Lowest energy at 5 flux quanta per cell in a square lattice with plane group p4

A spinless charge in the infinite plane has H = (−i∇ − A)² + V, with

V = −0.2 C₁ + 0.3 C₂
C₁ = cos 2x + cos 2y
C₂ = cos(2x − y) + cos(x + 2y)

Lengths are in units of a/2π and energies of (2πħ/a)²/2m, for a square of side a. Reciprocal vectors G = (h, j) have integer entries, and |G|² = h² + j². The field B = curl A is uniform, and B times the cell's area is 2π × 5. Bound the bottom E₀ of the spectrum.

Bounds are rounded outwards (lower ones down, upper ones up) unless marked ≈, and the factors exp(−X/2) and √(1 − exp(−X)) below are rounded up. Percentages come from the printed numbers.

The cell's area is 4π², so B ≈ 0.79577472, and without V the Landau levels are (2n + 1)B. Term by term, V ≥ v = −(0.2×2 + 0.3×2) = −1. Hence E₀ ≥ B + v ≥ −0.205. By the diamagnetic inequality, E₀ is also at least its value with no field, which plane waves put above −0.029. To mix the two, let K = (−i∇ − A)² ≥ B and write H = 0.7K + (0.3K + V). The bracket is at least the bottom of −0.3∇² + V, which plane waves put above −0.105. So E₀ ≥ 0.7B − 0.105 ≥ 0.452, better than either.

Let P project on the lowest Landau level. It turns a wave exp(iG·r) into exp(−X/2) times a unitary, with X = |G|²/2B. These are the waves of V and V²:

wave | G² | sum of coefficients' sizes ≤ | X | exp(−X/2) ≤
C₁ | 4 | 2 | 2.513 | 0.285
C₂ | 5 | 2 | 3.142 | 0.208
C₃ = cos x + cos y | 1 | 2 | 0.628 | 0.731
C₄ = cos(2x + y) + cos(x − 2y) | 5 | 2 | 3.142 | 0.208
C₅ = cos 2x cos 2y | 8 | 1 | 5.0265 | 0.082
C₆ = cos(3x + y) + cos(x − 3y) | 10 | 2 | 6.28 | 0.044
C₇ = cos(3x + 2y) + cos(2x − 3y) | 13 | 2 | 8.17 | 0.017
C₈ = cos 4x + cos 4y | 16 | 2 | 10.1 | 0.007
C₉ = cos(4x − y) + cos(x + 4y) | 17 | 2 | 10.7 | 0.005
C₁₀ = cos(4x − 2y) + cos(2x + 4y) | 20 | 2 | 12.6 | 0.002

So ‖PVP‖ ≤ 0.4×0.285 + 0.6×0.208 = 0.2388. Each wave leaks out of the level with amplitude √(1 − exp(−X)), so the squared coupling to higher levels is at most (0.4×0.959 + 0.6×0.979)² ≤ 0.943. It's also at most ‖PV²P‖, and
V² = 0.13 − 0.06 C₃ − 0.06 C₄ + 0.08 C₅ + 0.09 C₆ − 0.06 C₇ + 0.02 C₈ − 0.06 C₉ + 0.045 C₁₀
makes that at most 0.13 + 0.12×0.731 + 0.12×0.208 + 0.08×0.082 + 0.18×0.044 + 0.12×0.017 + 0.04×0.007 + 0.12×0.005 + 0.09×0.002 ≤ 0.261. The two blocks of H are at least B − 0.2388 ≥ 0.5569 and 3B + v ≥ 1.3873. The 2×2 matrix with that diagonal and squared coupling 0.261 gives E₀ ≥ 0.313, which is no improvement. From above, the level's Gaussian state damps each wave by exp(−X). Centred at (1, 1)π, where C₁ ≈ 2.00 and C₂ ≈ −2.00, it gives E₀ ≤ 0.738.

The unitaries for (1, 0) and (0, 1) commute up to exp(±2πi × 1/5), so they reduce to 5×5 clock and shift matrices, times phases exp(iθ₁) and exp(iθ₂). Now let P keep N levels. At each θ, Ritz's method gives an upper bound. Any E < (2N + 1)B + v is a lower one if no eigenvalue falls below it on subtracting [PV²P − (PVP)²]/[(2N + 1)B + v − E] (Schur). The best state's energy is stationary in θ, so a grid of half-spacing δ misses it by at most ½Σ|V(G)|(|h| + |j|)²δ² ≈ 3.50δ², an allowance that the lower bounds include.

N | (2N + 1)B + v | E₀ ≥ | E₀ ≤ | width/(B − E₀) | allowance for θ | time
1 | 1.39 | 0.496 | 0.647 | 88% | 0.0043 | 0.1 s
2 | 2.98 | 0.595 | 0.645 | 29% | 0.00047 | 0.2 s
4 | 6.16 | 0.621 | 0.637 | 9.3% | 5.3×10⁻⁵ | 0.4 s
8 | 12.53 | 0.62428 | 0.62456 | 0.16% | 5.9×10⁻⁶ | 0.8 s
20 | 31.63 | 0.6243144 | 0.6243204 | 0.0035% | 5.9×10⁻⁶ | 4.3 s

So 0.6243144 ≤ E₀ ≤ 0.6243204, and the lattice lowers the energy by between 0.1714543 and 0.1714604. The lowest level's upper bound alone finds 87% of the proved 0.1714543. At other fields:

flux quanta | B | E₀ | B − E₀
0 | 0 | [−0.029, −0.028] | [0.028, 0.029]
3 | 0.4775 | [0.395, 0.397] | [0.080, 0.083]
5 | 0.79577472 | [0.6243144, 0.6243204] | [0.1714543, 0.1714604]
10 | 1.5915 | [1.296, 1.297] | [0.294, 0.296]